A Delsarte–Yudin test of the axes through a Reed–Solomon code of length 2 and dimension 2 over GF(5) as a ground state of 1/r on ℝP⁷

N = 25 undirected axes in ℝ⁸ act as classical particles. Two at an angle θ have the distance r = sin θ. The energy E sums 1/r over all 300 pairs, and E₀ is its minimum. The candidate is the axes through the values of all polynomials of degree below 2 over GF(5) at 2 fixed points, with each symbol replaced by a vertex of a regular simplex in ℝ⁴ centred at 0 and the whole vector normalized.

Bounds are rounded outwards (lower ones down, upper ones up). Unlike other decimals, differences from a bound (also as percentages) use its printed value.

Words that differ in w places have the inner product 1 − (5/8)w. Any 2 symbols determine a word, so inclusion–exclusion counts its partners as 8 at w = 1, 16 at w = 2. For axes these inner products are squared.

With t = cos²θ, a pair has f(t) = 1/(1 − t)^(1/2). The zonal polynomials of ℝP⁷ are P₁ = (8t − 1)/7, P₂ = (40t² − 20t + 1)/21, P₃ = (896t³ − 840t² + 180t − 5)/231, … Decimals are calculated from unrounded values, and then rounded.
t | partners n | f | P₁ | P₂ | P₃
1/16 | 16 | 1.0327956 | −1/14 | −1/224 | 17/1232
9/64 | 8 | 1.0787198 | 1/56 | −523/10752 | 1153/43008
So E/N = ½ Σ n f = 12.577244. The candidate's structure factors S_k = 1 + Σ n P_k are S₁ = 0, S₂ = 725/1344, S₃ = 12125/8448, so it's a 1-design. Any configuration's S_k are sums of squares, and for h = Σ c_k P_k,
2E/N = 25c₀ − h(1) + Σ n (f − h) + Σ_(k≥1) c_k S_k.
A bound needs h ≤ f and c₁, c₂, … ≥ 0.

Interpolating f at its own 1/16, 1/16, 9/64, 9/64 gives Newton coefficients 1.0327956, 0.5508243, 0.47367334, 0.45597046, and h = 1.0829907 + 0.69984636 P₁ + 0.40951496 P₂ + 0.11755488 P₃. It proves E₀/N ≥ 12.3824, and misses the candidate by (c₂S₂ + c₃S₃)/2 ≈ 0.195.

With S₁ = 0 the 24 partners have the mean t = 17/192, so Jensen's inequality suggests a tangent nearby. At t = 1/11, f = 1.0488088 and f′ = 0.57684487, so the tangent is h = 1.068474 + 0.50473926 P₁. The slack f − h = (t − 1/11)² f⁽²⁾(ξ)/2 is nonnegative, like every derivative of f. Hence E₀/N ≥ (25c₀ − h(1))/2 ≈ (25 × 1.068474 − 1.5732133)/2, and
12.56931 ≤ E₀/N ≤ 12.57725.

These bounds differ by 0.00794, which is 1.7% of the 0.461 saved over random positions. Of the slack, 37.8% comes from t = 1/16 and 62.2% from t = 9/64. The candidate is not a ground state: numerical descent reaches a verified E/N ≤ 12.57480, which is below the candidate's E/N by 0.00244, or 31% of the gap. So 12.56931 ≤ E₀/N ≤ 12.57480.